A band-filling lower bound for the infinite-U Hubbard model on the face-centred cubic lattice at n = 2/3

Spin-½ electrons move on an infinite three-dimensional lattice, and the operators c are projected so that no site is doubly occupied. The bond vectors, in the lattice basis, are (1,0,0), (0,1,0), (0,0,1), (1,0,−1), (1,−1,0), (0,1,−1). Each site has twelve bonds.

  H = −Σ_bonds t T_ij,

with T_ij = Σ_σ (c†_iσ c_jσ + h.c.) and n_i = n_i↑ + n_i↓. Here t = −1. There are n = 2/3 electrons per site, and e is the ground-state energy per site. How well does Pauli's principle for the projected operators bound e?

Bounds are rounded outwards (lower ones down, upper ones up), and a tiny safety margin can shift even round values. Gaps and percentages come from the printed numbers.

All sites are equivalent, so a ground state averaged over lattice symmetries and spin rotations has ⟨n_iσ⟩ = 1/3. The projected operators obey {c_iσ, c†_jσ} = δ_ij (1 − n_i,−σ), so a level ε of the hopping matrix holds at most 2/3 of an electron of each spin. For any μ,
  e ≥ (2/3)μ + 2 avg f(ε), with f = min(0, τ) and τ = (2/3)(ε − μ),
where avg is the mean over the levels.

The band is ε = 2 cos k₁ + 2 cos k₂ + 2 cos k₃ + 2 cos(k₁ − k₃) + 2 cos(k₁ − k₂) + 2 cos(k₂ − k₃). Let w sum the products of t over the walks of j steps from the origin to each site. By j:
    1: −1 on (−1,0,0), (−1,0,1), (−1,1,0), (0,−1,0), (0,−1,1), (0,0,−1), (0,0,1), (0,1,−1), (0,1,0), (1,−1,0), (1,0,−1), (1,0,0). Σw² = 12.
    2: 12 on (0,0,0); 4 on 18 sites; 2 on 24 sites; 1 on 12 sites. Σw² = 540.
    3: −48 on (0,0,0); −45 on 12 sites; −24 on 6 sites; −18 on 24 sites; −12 on 12 sites; −9 on 24 sites; −6 on 8 sites; −3 on 48 sites; −1 on 12 sites. Σw² = 42240.
    4: 540 on (0,0,0); 360 on 12 sites; 288 on 6 sites; 204 on 24 sites; 148 on 12 sites; 96 on 24 sites; 72 on 8 sites; 52 on 48 sites; 36 on 6 sites; 24 on 36 sites; 16 on 24 sites; 12 on 24 sites; 6 on 24 sites; 4 on 48 sites; 1 on 12 sites. Σw² = 4038300.
    5: −4320 on (0,0,0); −3520 on 12 sites; −2640 on 6 sites; −2080 on 24 sites; −1600 on 12 sites; −1240 on 24 sites; −960 on 8 sites; −710 on 48 sites; −480 on 6 sites; −405 on 12 sites; −370 on 24 sites; −280 on 24 sites; −220 on 24 sites; −160 on 24 sites; −115 on 48 sites; −100 on 24 sites; −50 on 48 sites; −40 on 12 sites; −30 on 24 sites; −25 on 24 sites; −20 on 24 sites; −10 on 48 sites; −5 on 48 sites; −1 on 12 sites. Σw² = 423550512.
The moment M_j = avg ε^j is (−1)^j w at the start, and M_2j = Σw². These and longer walks give M_1 = 0, M_2 = 12, M_3 = 48, M_4 = 540, M_5 = 4320, M_6 = 42240, M_7 = 403200 and M_8 = 4038300.

A site's |t| add up to 12, so x = ε/12 lies in [−1, 1], and any polynomial p(x) ≤ f there gives a bound. It suffices that p ≤ 0 and p ≤ τ, which exact root isolation confirms. The mean of x^j is M_j/12^j.
  μ = 0: τ = (2/3)ε, p = −6.931x² + 4x − 0.578, and 0 + 2(−0.578 − 6.931 × 1/12) gives e ≥ −2.3112.
  μ = −1.3: τ = (2/3)ε + 13/15, p = −8.484x⁴ + 14.314x³ − 7.604x² + 1.321x − 0.073, and −13/15 + 2(−0.073 − 7.604 × 1/12 + 14.314 × 1/36 − 8.484 × 5/192) gives e ≥ −1.9267.
  μ = −1.3: τ = (2/3)ε + 13/15, p = 10.381x⁶ − 14.4x⁵ − 5.824x⁴ + 16.744x³ − 8.066x² + 1.222x − 0.059, and −13/15 + 2(−0.059 − 8.066 × 1/12 + 16.744 × 1/36 − 5.824 × 5/192 − 14.4 × 5/288 + 10.381 × 55/3888) gives e ≥ −1.9085.
For the last, with each entry rounded from its exact value:
ε | τ | f | p
−12 | −7.133 | −7.133 | −7.134
−9 | −5.133 | −5.133 | −9.154
−6 | −3.133 | −3.133 | −4.531
−3 | −1.133 | −1.133 | −1.136
0 | 0.867 | 0 | −0.059
3 | 2.867 | 0 | −0.030
6 | 4.867 | 0 | −0.023
9 | 6.867 | 0 | −0.028
12 | 8.867 | 0 | −0.002

Upper bounds come from trial states. Uncorrelated sites, filled at random, have energy 0. A Fermi sea with one fixed spin direction on each site (a net spin of 0.33 per site) gives e ≤ −1.3480. Separate rods holding 13/24 of the bonds, in matrix-product states of bond dimension 50, give e ≤ −0.9696. A gap is the distance from a lower bound to −1.3480, relative to the energy 1.3480 gained over the uncorrelated sites.

Higher degrees use longer walks:
highest degree allowed | μ | lower bound | gap | seconds
2 | 0 | −2.3112 | 71% | 0.1
4 | −1.3 | −1.9267 | 43% | 0.1
6 | −1.3 | −1.9085 | 42% | 0.1
8 | −0.96 | −1.8565 | 38% | 0.2
12 | −0.91 | −1.8062 | 34% | 0.2
16 | −1 | −1.7865 | 33% | 0.8
24 | −0.89 | −1.7688 | 31% | 0.7

Without the projection, the degree-24 bound on the free band is −2.1339, a gap of 58%. The table's last row closes 46% of that.

Anderson's bound instead spreads one cell of H − μN over equivalent terms of an operator h on the sites 011 012 021 101 110 111, numbered from 1, and takes its lowest level over all particle numbers. Sites are named by position, so 100 is the site at (1,0,0). The best weights, at μ = 0.59, round to
  h = 5.19(T_12 + T_13 + T_14 + T_15 + T_26 + T_36 + T_46 + T_56)/8 + 0.56 T_16 + 0.25(T_23 + T_45)/2 − 0.09(n_1 + n_6)/2 − 0.5(n_2 + n_3 + n_4 + n_5)/4.
With 0, 1, 2, … electrons the lowest levels are about 0.00, −1.60, −2.704, −2.694, −2.705, −2.700, −0.59. The proved minimum gives e ≥ −2.7055 + 0.59 × 2/3 ≥ −2.3122. A separate certificate, not shown, has less rounded coefficients, and its own minimum over all particle numbers gives −2.3079.
Below, n varies, and new upper bounds are from mean-field states.
n | no projection | degree 24 | cluster | upper bound
1/8 | −0.4928 | −0.4913 | −0.5001 | −0.4667
1/4 | −0.9488 | −0.9396 | −1.0001 | −0.8501
1/2 | −1.7291 | −1.6004 | −2.0001 | −1.3067
2/3 | −2.1339 | −1.7688 | −2.3079 | −1.3480
3/4 | −2.3051 | −1.7250 | −2.2121 | −1.2605
7/8 | −2.5121 | −1.3731 | −1.5001 | −0.8936
The cluster never beats the degree-24 bound here.

Result: −1.7688 ≤ e ≤ −1.3480, a gap of 31%. The lower bound comes from band filling at degree 24, by a separate certificate that is not shown.